Consistent marginals for the spin-½ XY J₁–J₂ chain

Each site n ∈ ℤ has a spin Sₙ of length ½ (ħ = 1), and

H = Σₙ [−SˣₙSˣₙ₊₁ − 0.5 SʸₙSʸₙ₊₁ + SˣₙSˣₙ₊₂ + 0.5 SʸₙSʸₙ₊₂].

Bound the ground-state energy per site, e, by requiring a cluster's density matrix to look translation invariant.

Gaps and percentages come from the printed, rounded numbers, unless stated otherwise.

On S₁…S₄, sharing each term equally among its copies gives

K = −(1/3) (Sˣ₁Sˣ₂ + Sˣ₂Sˣ₃ + Sˣ₃Sˣ₄) − (1/6) (Sʸ₁Sʸ₂ + Sʸ₂Sʸ₃ + Sʸ₃Sʸ₄) + (1/2) (Sˣ₁Sˣ₃ + Sˣ₂Sˣ₄) + (1/4) (Sʸ₁Sʸ₃ + Sʸ₂Sʸ₄),

whose translates add up to H. The sectors of K begin at −0.4080 for even parity of the number of steps down from all spins up and −0.335 for odd. The lowest is a root of 288λ³ − 70λ − 9. So e ≥ −0.4080 (bounds are verified and rounded outwards). Averaged over translations, the true state has the same reduced density matrix (marginal) on S₁S₂S₃ and S₂S₃S₄, and minimizing ⟨K⟩ under that condition raises the bound to −0.375. To see what matters, each row below requires one more operator to have the same mean on all its copies in the cluster. Each was picked for its gain and simplicity, from up to 13 tried at that step.

operator | copies' means in the previous optimal density matrix | e ≥ | part of the full gain so far
SˣₙSˣₙ₊₁ | 0.15, −0.14, 0.15 | −0.3792 | 87%
SʸₙSʸₙ₊₁ | 0.05, −0.05, 0.05 | −0.375 | 100%

The multipliers of these conditions add terms that cancel between translates. Rounded, they give the certificate

K′ = −0.25 Sˣ₁Sˣ₂ − 0.5 Sˣ₂Sˣ₃ − 0.25 Sˣ₃Sˣ₄ − 0.125 Sʸ₁Sʸ₂ − 0.25 Sʸ₂Sʸ₃ − 0.125 Sʸ₃Sʸ₄ + 0.5 Sˣ₁Sˣ₃ + 0.5 Sˣ₂Sˣ₄ + 0.25 Sʸ₁Sʸ₃ + 0.25 Sʸ₂Sʸ₄.

The sectors of K′ begin at −0.375 for even parity and −0.265 for odd. So e ≥ −0.375.

On S₁…S₅, equal shares give −0.3241, and equal marginals on S₁…S₄ and S₂…S₅ give −0.2912.

operator | copies' means in the previous optimal density matrix | e ≥ | part of the full gain so far | lost if only this row is dropped (from unrounded values)
SᶻₙSᶻₙ₊₂ | −0.12, −0.22, −0.12 | −0.3094 | 45% | under 0.1%
SˣₙSˣₙ₊₁ | 0.070, 0.004, 0.004, 0.070 | −0.2983 | 78% | 4%
SʸₙSʸₙ₊₁ | 0.055, 0.009, 0.009, 0.055 | −0.2955 | 87% | 7%
SˣₙSˣₙ₊₂ | −0.202, −0.222, −0.202 | −0.2938 | 92% | 11%
SʸₙSʸₙ₊₂ | −0.121, −0.139, −0.121 | −0.2920 | 98% | 6%

Rounded, the multipliers of these conditions give

K″ = −0.22 Sˣ₁Sˣ₂ − 0.28 Sˣ₂Sˣ₃ − 0.28 Sˣ₃Sˣ₄ − 0.22 Sˣ₄Sˣ₅ − 0.08 Sʸ₁Sʸ₂ − 0.17 Sʸ₂Sʸ₃ − 0.17 Sʸ₃Sʸ₄ − 0.08 Sʸ₄Sʸ₅ + 0.48 Sˣ₁Sˣ₃ + 0.04 Sˣ₂Sˣ₄ + 0.48 Sˣ₃Sˣ₅ + 0.24 Sʸ₁Sʸ₃ + 0.02 Sʸ₂Sʸ₄ + 0.24 Sʸ₃Sʸ₅.

The multiplier of SᶻₙSᶻₙ₊₂ rounds to zero. The sectors of K″ begin at −0.2928 for even parity and −0.2928 for odd. So e ≥ −0.2928. The last row's −0.2920 uses the multipliers before rounding, and the full −0.2912 uses all the conditions, in separate certificates.

Matrix-product states of bond dimension χ give e ≤ −0.264 (χ = 2), −0.271 (χ = 4) and −0.272 (χ = 8 to 32). The best product state found has −0.2500, so the correlation energy is about 0.0220. The table's three lower bounds impose no condition, equal means for the terms of H, and equal marginals. The gap from the third to −0.272 is given relative to the correlation energy.

cluster | states | no condition | terms of H | marginals | gap | time
S₁S₂S₃ | 8 | −0.375 | −0.375 | −0.375 | 468% | 0.3 s
S₁…S₄ | 16 | −0.4080 | −0.375 | −0.375 | 468% | 0.02 s
S₁…S₅ | 32 | −0.3241 | −0.292 | −0.2912 | 87% | 0.03 s
S₁…S₆ | 64 | −0.339 | −0.292 | −0.290 | 82% | 0.06 s
S₁…S₇ | 128 | −0.299 | −0.286 | −0.284 | 55% | 0.5 s

Hence −0.284 ≤ e ≤ −0.272. The lower bound comes from the marginals on S₁…S₇, by a separate certificate that is not printed. On S₁…S₇, operators outside H close 14% of the gap left at −0.286.

uncertified mean | optimum on 4 spins | on 7 | trial state
SˣₙSˣₙ₊₁ | 0.000 | 0.004 | 0.006
SʸₙSʸₙ₊₁ | 0.000 | 0.015 | 0.025
SˣₙSˣₙ₊₂ | −0.250 | −0.219 | −0.223
SʸₙSʸₙ₊₂ | −0.250 | −0.107 | −0.061

The optimum has entropy under 0.01 bits on S₁…S₄ but 1.00 on S₁S₂S₃, a drop that no translation-invariant state can have. On S₁…S₇ the drop is 1.0 bits.

With coefficient g on O = SʸₙSʸₙ₊₂, equal marginals within S₁…S₆ and freshly optimized trial states with χ ≤ 16 give:

g | e ≥ | e ≤ | product state | gap | ⟨O⟩ at the optimum | in the trial state
0.25 | −0.2673 | −0.2620 | −0.2500 | 44% | −0.059 | −0.023
0.5 | −0.290 | −0.272 | −0.2500 | 82% | −0.115 | −0.061
0.75 | −0.323 | −0.293 | −0.250 | 70% | −0.150 | −0.117
1 | −0.364 | −0.328 | −0.268 | 60% | −0.174 | −0.162
1.5 | −0.460 | −0.428 | −0.375 | 60% | −0.205 | −0.217